An acceptor in a spherical valence band under uniaxial strain

The Luttinger parameters are γ₁ = 1 and γ₂ = γ₃ = 0.35. With spin-3/2 matrices J, in effective atomic units, H = 0.9375p² − 0.35(p·J)² − 0.25J_z² − 1/r. Enclose E, the lowest level with F_z = L_z + J_z = 1/2 and odd parity, in the 3D continuum.

Bounds are rounded outwards (lower ones down, upper ones up), and each ε up to which W ≥ 0 is proved is rounded down. Gaps and percentages come from the printed numbers.

The bands' inverse masses are 0.3 and 1.7. At p = 0 the states J_z = 3/2, 1/2, −1/2, −3/2 have energies −0.5625, −0.0625, −0.0625 and −0.5625, so the lowest edge is E₀ = −0.5625. The kinetic energy is ½p·Gp for a 12×12 matrix G, whose symmetric choice has eigenvalues −0.4 (×4), 1.35 (×6) and 2.75 (×2). The momenta commute, so 0.7iε_abc J_c can be added to G_ab for free, which makes them 0.3 (×10) and 4.5 (×2).

The kinetic energy is at least 0.15p², and the sector's lowest Coulomb level has n = 2, so E ≥ −1/(2·0.3·2²) − 0.5625 ≥ −0.9792. From above, the trial function r e^(−λr) with nℓ, m, spin = 2p, −1, 3/2 has ⟨H⟩ = 0.57λ² − 0.5λ − 0.5625, and λ = 0.44 gives E ≤ −0.6721.

To prove E ≥ ε, show that H − ε has no negative eigenvalue. For a share t of the kinetic energy, write H − ε = [t(p² + λ²)/2 − 1/r] + W. The bracket is diagonal in the Sturmians, which are Coulomb functions with the common exponent λ and ⟨1/r⟩ = 1. Its entries are tλn − 1, with n = radial nodes + ℓ + 1, so only the first few are negative. W is a sum of squares ‖Xψ‖². Projecting each Xψ on a few Sturmians can only lower it, and leaves a finite matrix (Bazley–Fox).

Now every square is projected on n ≤ N + 1 and ℓ ≤ max ℓ + 1. The upper bound is Rayleigh–Ritz's on n ≤ N, with its own λ, and both are checked in interval arithmetic.
N | max ℓ | functions | λ | t | lower | upper | gap/binding | seconds, given λ
2 | 1 | 3 | 1.2 | 0.29 | −0.772 | −0.681 | 0.49 | 0.1
3 | 2 | 6 | 1.1 | 0.298 | −0.759 | −0.694 | 0.35 | 0.1
4 | 3 | 13 | 1.1 | 0.298 | −0.7514 | −0.735 | 0.088 | 0.1
6 | 5 | 31 | 1.1 | 0.298 | −0.74879 | −0.7467 | 0.011 | 0.1
8 | 6 | 53 | 1.1 | 0.298 | −0.74845 | −0.74803 | 0.0023 | 0.1
11 | 7 | 102 | 1.1 | 0.298 | −0.748349 | −0.748279 | 3.8e-4 | 0.1
15 | 8 | 162 | 1.1 | 0.298 | −0.7483251 | −0.7483104 | 7.9e-5 | 0.2
21 | 9 | 300 | 1.1 | 0.298 | −0.7483188 | −0.74831660 | 1.2e-5 | 0.5
29 | 11 | 524 | 1.1 | 0.298 | −0.74831738 | −0.74831693 | 2.4e-6 | 1
The binding energy obeys 0.18581693 ≤ E₀ − E ≤ 0.18581738, and relative gaps use its lower end. The earlier lower bound falls short of the best upper one by 124% (heaviest mass).

At N = 21 and ε = −0.7483188, W = ½p·(G − 0.298)p + diag(0.0055288, 0.5055288, 0.5055288, 0.0055288).

Keeping only the lowest angular momenta, at N = 21 and the same λ, with t searched afresh:
max ℓ | its weight in ψ at N = 29 (uncertified) | lower | upper
1 | 0.89429 | −0.765 | −0.697
3 | 0.10197 | −0.74911 | −0.7461
5 | 0.00365 | −0.748340 | −0.748260
7 | 8.6e-5 | −0.7483192 | −0.7483155

At N = 21 and λ = 1.1, a small t leaves more Sturmians with tλn < 1, and a large t makes W ≥ 0 fail sooner:
t | 1/(tλ) | W ≥ 0 is proved up to ε = | lower
0.03 | 30.3 | −0.5807 | none found
0.07 | 13.0 | −0.6049 | −0.748354
0.2 | 4.55 | −0.6835 | −0.748328
0.29 | 3.13 | −0.7380 | −0.7483194
0.298 | 3.05 | −0.7428 | −0.7483188

The best Ritz function's moments (uncertified), with the first trial's in brackets, are ⟨1/r⟩ ≈ 0.563 (0.220), ⟨r⟩ ≈ 2.51 (5.68), ⟨p²⟩ ≈ 1.50 (0.194), ⟨J_z⟩ ≈ 1.18 (1.50) and ⟨J_z²⟩ ≈ 1.87 (2.25).

Other levels, bounded the same way:
sector | level | lower | upper | level − E ≥ | ≤
F_z = 3/2, even | 1 | −1.41807 | −1.41797 | −0.66976 | −0.66965
F_z = 1/2, even | 1 | −1.10090 | −1.10064 | −0.35259 | −0.35232
F_z = 3/2, odd | 1 | −0.84986 | −0.84985 | −0.10155 | −0.10153

Varying the coefficient of J_z²:
coefficient of J_z² | E₀ | binding at least | at most
0 | 0 | 0.38362 | 0.38363
−0.125 | −9/32 | 0.25811 | 0.25813
−0.25 | −0.5625 | 0.18581 | 0.18582
−0.5 | −1.125 | 0.14102 | 0.14103
−1 | −2.25 | 0.12676 | 0.12677